Exact dimer ground states of a spin-(1, 1, 3/2) chain with one dimer and a lone spin per cell

Each cell n ∈ ℤ has spins aₙ, bₙ and cₙ of lengths 1, 1 and 3/2 (ħ = 1), in that order. With Tₙ = aₙ + bₙ,

H = D + λV, D = Σₙ 0.5 Tₙ², V = Σₙ [cₙ·Tₙ₊₁ + bₙ₊₁·Tₙ].

Singlets on these dimers have energy 0. Bracket the range −λ₋ ≤ λ ≤ λ₊ in which no state is lower.

Bounds are rounded outwards (lower ones down, upper ones up), but values after ≈ are rounded to the nearest. Percentages come from the printed bounds.

If C is a spin, or a sum of spins, outside a dimer of total spin T, and has length at most ℓ, then −r T²/2 ≤ C·T ≤ ℓ T²/2, with r = 1 for ℓ = ½ and ℓ + 1 otherwise, the triplet being the worst case. H ≥ 0 as long as each dimer's term in D pays for its terms in λV.

For λ > 0, the terms of V, grouped by dimer, obey (cₙ₋₁ + bₙ₊₁)·Tₙ ≥ −(7/2) Tₙ²/2, so λ₊ ≥ 2/7.

Any state with ⟨λV⟩ < 0 wins once |λ| > ⟨D⟩/|⟨V⟩|. Trial states that gained little or nothing are left out. As a product state that repeats every two cells, couple c₁ + b₃ (spin 5/2) with a₂ to total spin 3/2, pointing down, so that ⟨c₁·a₂⟩ = −21/10, ⟨a₂·b₃⟩ = −7/5, ⟨cᶻ₁⟩ = −63/50, ⟨bᶻ₃⟩ = −21/25 and ⟨aᶻ₂⟩ = 3/5; likewise c₂ + b₄ with a₃, pointing up. Per cell this has ⟨D⟩ = 313/125 and ⟨V⟩ = −658/125, so λ₊ ≤ 313/658 ≈ 0.4757. The best state of a finite run, with singlets and unpolarized lone spins elsewhere, gives λ₊ ≤ 2/5 on c₁a₂b₂ (total spin ½) and 0.3363 on c₁…b₃ (1). Matrix-product states of bond dimension χ give λ₊ ≤ 0.8270/2.5727 ≤ 0.3215 (χ = 8), 0.7900/2.4833 ≤ 0.3182 (χ = 16) and 0.7994/2.5178 ≤ 0.3175 (χ = 32). Sharing each term among its copies in a cluster, equally or optimally, gives these lower bounds on λ₊:

best cluster tried of each length | equal shares | optimized | short of 0.3175 by | time
a₁…b₂ | 0.1999 | 0.275 | 13% | 0.04 s
c₁…b₃ | 0.265 | 0.291 | 8.3% | 0.09 s
b₁…b₃ | 0.265 | 0.291 | 8.3% | 0.5 s

So 0.291 ≤ λ₊ ≤ 0.3175. The lower bound comes from the row c₁…b₃, and the upper from the state with χ = 32, by separate certificates that are not printed.

For λ < 0, the terms of −V, grouped by dimer, obey −(cₙ₋₁ + bₙ₊₁)·Tₙ ≥ −(5/2) Tₙ²/2, so λ₋ ≥ 2/5. H is also the sum of the translates of

0.19 T₁² + 0.31 T₂² + λ[c₁·T₂ + b₂·T₁],

which on a₁…b₂ first turns negative at |λ| = 0.4999 for total spin 3/2, 0.4083 for 5/2, 0.4396 for 7/2 and 0.5414 for 9/2 (and no sooner for any other), so λ₋ ≥ 0.408.

As a product state that repeats every cell, point a₁, b₁, c₁ up. Per cell this has ⟨D⟩ = 3 and ⟨V⟩ = 5, so λ₋ ≤ 3/5. Finite runs give λ₋ ≤ 0.4743 on c₁…b₃ (total spin 4). Matrix-product states give λ₋ ≤ 1.1432/2.4715 ≤ 0.4626 (χ = 4), 0.7972/1.8281 ≤ 0.4361 (χ = 8), 0.6895/1.5941 ≤ 0.4326 (χ = 16) and 0.6401/1.4829 ≤ 0.4317 (χ = 32). The shares printed above for a₁…b₂ are rounded, so its optimized bound below is higher. Clusters give these lower bounds on λ₋:

best cluster tried of each length | equal shares | optimized | short of 0.4317 by | time
a₁…b₂ | 0.333 | 0.409 | 5.3% | 0.03 s
c₁…b₃ | 0.360 | 0.414 | 4.1% | 0.08 s
b₁…b₃ | 0.360 | 0.414 | 4.1% | 0.5 s

So 0.414 ≤ λ₋ ≤ 0.4317. The lower bound comes from the row c₁…b₃, and the upper from the state with χ = 32, by separate certificates that are not printed.